Weighted clusters for the spin-1/2 Heisenberg model on the J₁–J₂ triangular lattice, J = (1, 0.4)

Spins 1/2 sit on the infinite J₁–J₂ triangular lattice. Its 2D cell has one site (A), and A(1,0) is A shifted by (1,0) cells. Each cell's six bonds form two symmetry classes:
class 1, J₁ = 1: A–A(1,0), A–A(0,1), A–A(1,−1) (first neighbours, making a connected net)
class 2, J₂ = 0.4: A–A(1,1), A–A(2,−1), A–A(1,−2) (second neighbours, making separate nets)
H = Σ J Sᵢ·Sⱼ counts each bond once, with ħ = 1. Bound the ground-state energy per site, e.

Bounds are rounded outwards (lower ones down, upper ones up). Gaps and percentages come from the printed numbers.

Let c₁, c₂ be the means of ⟨S·S⟩ over each class. Then e = 3c₁ + 1.2 c₂. Adding angular momenta shows 7c₁ + 2c₂ ≥ −7/4 on a triangular bipyramid (A, A(0,1), A(−1,1), A(1,0), A(−1,0)) and 12c₁ + 6c₂ ≥ −3 on a complete multipartite graph of 1 + 2 + 2 + 2 sites (A, A(1,0), A(−1,0), A(0,1), A(0,−1), A(1,−1), A(−1,1)). Multiplying by 0.2 and 2/15 and summing gives e ≥ −0.7500.

Any state bounds e from above. These repeat a unit along the given cell vectors, perhaps with commuting or disjoint gates on top, so that interval arithmetic can evaluate them on the infinite lattice.
optimized unit | repeated by | e ≤
two unentangled spins | (1,0) (1,−2) | −0.35 + 10⁻⁶
two spins with 12 commuting gates exp(−iθSᶻSᶻ), one a bond, in local axes | (1,0) (1,−2) | −0.4883
one 16-site cluster | (4,−4) (2,2) | −0.4769
one 16-site cluster joined by three 4-site gates | (4,−4) (2,2) | −0.5092

For Anderson's cluster bound, spread one cell's total couplings, 3 for c₁ and 1.2 for c₂, over the matching terms in a cluster, to make an operator W. Averaged over its symmetry copies, ⟨W⟩ = e in the ground state, so e ≥ λ for its lowest eigenvalue λ. The weights can be tuned, and other terms added with weights that cancel over equivalent places, since neither changes that average. These are six of 50 clusters tried with tuned weights, each the best trade-off of bound and simplicity in its size range, except V, picked as a weaker contrast:
I, A with four of its twelve neighbours: A, A(−1,0), A(0,−1), A(−1,1), A(1,0)
II, a class-1 triangle with five of its 18 neighbours: A, A(1,0), A(0,1), A(−1,1), A(1,1), A(1,−1), A(2,0), A(2,−1)
III, A with ten of its twelve neighbours: A, A(−1,0), A(0,−1), A(−1,1), A(1,0), A(0,1), A(1,−1), A(−1,−1), A(−2,1), A(1,−2), A(−1,2)
IV, A with its twelve neighbours: A, A(1,0), A(−1,0), A(0,1), A(0,−1), A(1,−1), A(−1,1), A(1,1), A(−1,−1), A(2,−1), A(−2,1), A(1,−2), A(−1,2)
V, a tetrahedron with nine of its 21 neighbours: A, A(1,0), A(0,−1), A(−1,1), A(−2,0), A(0,2), A(2,−2), A(1,1), A(−1,−1), A(2,−1), A(−2,1), A(1,−2), A(−1,2)
VI, A with its twelve neighbours and one further site: A, A(−1,0), A(0,−1), A(−1,1), A(1,0), A(0,1), A(1,−1), A(−2,0), A(−1,−1), A(−2,1), A(1,−2), A(−1,2), A(1,1), A(2,−1)

The table has certified lower bounds on e, with the number of free weights in brackets. The gap is from a row's best bound to the best trial state's energy, relative to that energy's magnitude, 0.5092.
cluster | sites | bonds by class | equal weights | tuned weights | added pair terms | added four-site terms | gap | seconds
I | 5 | 6+3 | −0.8609 | −0.8304 (4) | none free | −0.8212 (5) | 61% | <0.1
II | 8 | 14+7 | −0.7895 | −0.6676 (10) | −0.6600 (12) | −0.6341 (75) | 25% | 0.4
III | 11 | 20+13 | −0.7211 | −0.5988 (17) | −0.5970 (25) | not run | 17% | 0.9
IV | 13 | 24+18 | −0.6861 | −0.5794 (4) | −0.5777 (5) | −0.5693 (51) | 12% | 16
V | 13 | 15+21 | −1.0476 | −0.9435 (6) | −0.9429 (10) | not run | 85% | 3
VI | 14 | 27+20 | −0.6933 | −0.5785 (25) | −0.5720 (44) | not run | 12% | 16
On IV, tuned weights close 60% of the gap from −0.6861, added pair terms 0.96% and added four-site terms 4.7%. The 11 sites of III beat the 13 of V by 0.3459.

Number the sites of IV from 1 to 13. Each row's terms share its weight evenly.
for | terms | equal weight | mean in a ground state of that W | tuned weight
c₁ | 1–2, 1–3, 1–4, 1–5, 1–6, 1–7 | 0.75 | −0.141 | 1.72
c₁ | 2–4, 2–6, 3–5, 3–7, 4–7, 5–6 | 0.75 | −0.158 | 0.65
c₁ | 2–8, 2–10, 3–9, 3–11, 4–8, 4–13, 5–9, 5–12, 6–10, 6–12, 7–11, 7–13 | 1.5 | −0.236 | 0.63
c₂ | 1–8, 1–9, 1–10, 1–11, 1–12, 1–13 | 0.4 | −0.002 | 0.77
c₂ | 2–5, 2–7, 3–4, 3–6, 4–6, 5–7 | 0.4 | −0.098 | 0.38
c₂ | 8–10, 8–13, 9–11, 9–12, 10–12, 11–13 | 0.4 | −0.170 | 0.05
Equal weights let c₁ be −0.236 on 2–8 but −0.141 on the equivalent 1–2. Tuning gives these two terms the weights 0.053 and 0.29, and both means become −0.163 in a mixture of the tuned W's lowest states. For total Sᶻ = 1/2, 3/2, 5/2, 7/2, 9/2, W's lowest levels are −0.5793, −0.5793, −0.5793, −0.5730, −0.4808, and no other sector goes below the least of them. With these rounded weights, interval Cholesky factorization proves W ≥ −0.5794, so e ≥ −0.5794.

That optimum still tells apart operators that the lattice makes equivalent. Added terms equalize the set below.
added terms | mean beforehand | weight
S·S on 2–3, 4–5, 6–7 | 0.198 | −0.17
S·S on 2–12, 2–13, 3–12, 3–13, 4–10, 4–11, 5–10, 5–11, 6–8, 6–9, 7–8, 7–9 | 0.213 | 0.17
The six earlier weights are now 1.67, 0.63, 0.7, 0.81, 0.31, 0.08. With this rounding, W ≥ −0.5779, so e ≥ −0.5779, a gain of 0.0015. The table's −0.5777 comes from a separate certificate, with the weights tuned to seven decimals.

The best lower bound is the table's entry for IV with added four-site terms, whose certificate isn't printed. So −0.5693 ≤ e ≤ −0.5092, which is 0.1592 to 0.2193 below the unentangled state's −0.35. Diagonalizing 18 sites with periods (5,−3) (1,3) gives an uncertified −0.5555.
uncertified mean | optimum of cluster IV | best trial state | difference × coefficient in e
c₁ | −0.1617 | −0.1472 | 0.0435
c₂ | −0.0702 | −0.0563 | 0.0167
The last column adds up to 0.0602, which differs from cluster IV's gap of 0.0601 owing to rounding.

Retuning cluster IV, without added terms, at other values of J₂ gives these bounds, beside its uncertified means:
J₂ | e ≥ | c₁ | c₂
−0.2 | −0.7223 | −0.20 | 0.22
0.2 | −0.5559 | −0.19 | 0.01
0.6 | −0.6425 | −0.14 | −0.13
0.8 | −0.7269 | −0.12 | −0.15
1.2 | −0.9278 | −0.10 | −0.18
Used as a trial state at another J₂, the original ground state has energy e + (3c₂)(J₂ − 0.4), which can't be below that row's bound. Since e ≤ −0.5092, J₂ = 1.2 gives c₂ ≥ (−0.9278 + 0.5092)/2.4 ≥ −0.175 and J₂ = 0.2 gives c₂ ≤ (−0.5559 + 0.5092)/(−0.6) ≤ 0.078.